Casimir inequalities for a spin-(½, 1, ½, ½) Heisenberg branched chain with four sites and one pendant spin per cell

Each cell n ∈ ℤ has spins aₙ, bₙ, cₙ and dₙ of lengths ½, 1, ½ and ½ (ħ = 1), and

H = Σₙ [2 aₙ·bₙ + aₙ·cₙ + cₙ·aₙ₊₁ + bₙ·dₙ].

Bound the ground-state energy per cell, e, in exact rationals by adding angular momenta.

Bounds and percentage ranges are rounded outwards (lower ends down, upper ends up). The gap and percentages come from the printed bounds.

Averaged over n, let x = ⟨aₙ·bₙ⟩, y = ⟨aₙ·cₙ + cₙ·aₙ₊₁⟩/2 and z = ⟨bₙ·dₙ⟩, so that e = 2x + 2y + z. A block here is two groups of spins, with one coupling inside each and one between them. The pairs in a group of total length A add up to [A(A + 1) − Σs(s + 1)]/2, and groups of lengths A ≥ B have a scalar product in [−B(A + 1), AB]. A block's lowest level, averaged over its images under the lattice's symmetries, is a linear inequality on the means, and a linear program combines these.

Single bonds give x ≥ −1, y ≥ −3/4 and z ≥ −1, so e ≥ −2 − 3/2 − 1 = −9/2 = −4.5.

Blocks of three spins:
- a₁·(b₁ + c₁) ≥ −½×(3/2 + 1), so x + y ≥ −5/4 (the last optimum had −7/4).
Then e = 2(x + y) + z ≥ −5/2 − 1 = −7/2 = −3.5. An optimal point is x = −1, y = −1/4, z = −1. Such blocks of four, five or six gain nothing in x, y and z alone.

All two-group blocks of up to six among seven consecutive spins (ordered a₁, b₁, c₁, d₁, a₂, …), with 18 unknowns, stay at −7/2.

From above, take products of blocks in which two groups at full length are coupled to their least total spin. The projection theorem gives the moments, and a bond between blocks has their product. Periods of 1 and 2 cells were searched.
- Single spins, repeated every cell: point a₁, d₁ up and b₁, c₁ down. Then x = −1/2, y = −1/4 and z = −1/2, so e ≤ −2.
- Pairs, repeated every cell: couple b₁ with a₁ to total spin ½, pointing up, so that ⟨a₁·b₁⟩ = −1, ⟨bᶻ₁⟩ = 2/3 and ⟨aᶻ₁⟩ = −1/6; point c₁ up and d₁ down. Then x = −1, y = −1/12 and z = −1/3, so e ≤ −5/2 = −2.5.
- Up to five spins, repeated every cell: couple a₁ + d₁ (spin 1) with b₁ to a singlet, so that, for example, ⟨a₁·b₁⟩ = −1; point c₁ up. Then x = −1, y = 0 and z = −1, so e ≤ −3.

Numerically, locally translation-invariant density matrices on 10 spins certify e ≥ −3.2379 (1 s for the best cluster tried), and a matrix-product state of bond dimension 32 certifies e ≤ −3.2362 (0.6 s). The gap between the rational bounds −7/2 and −3 is 0.500, about 15% of |e| ≈ 3.2362. By the numerical bounds, the rational lower bound's own error is 52 to 53% of that gap.

The matrix-product state has x = −0.9070, y = −0.2234 and z = −0.9755 (uncertified). Its excess over −7/2 is the sum of each inequality's slack times its multiplier:

inequality | slack | multiplier | product
x + y ≥ −5/4 | 0.1196 | 2 | 0.2392
z ≥ −1 | 0.0245 | 1 | 0.0245

These products, from the rounded means, add up to 0.2637.

With coupling J on the y and z bonds, e = 2x + 2Jy + Jz. Other blocks then matter too:
- a₂·(c₁ + b₂ + c₂) ≥ −½×(2 + 1), so x + 2y ≥ −3/2.
- c₁·(a₁ + a₂) ≥ −½×(1 + 1), so y ≥ −1/2.

J | optimal x, y, z | e ≥
0 to 2 | −1, −1/4, −1 | −2 − (3/2)J
2 to 8 | −1/2, −1/2, −1 | −1 − 2J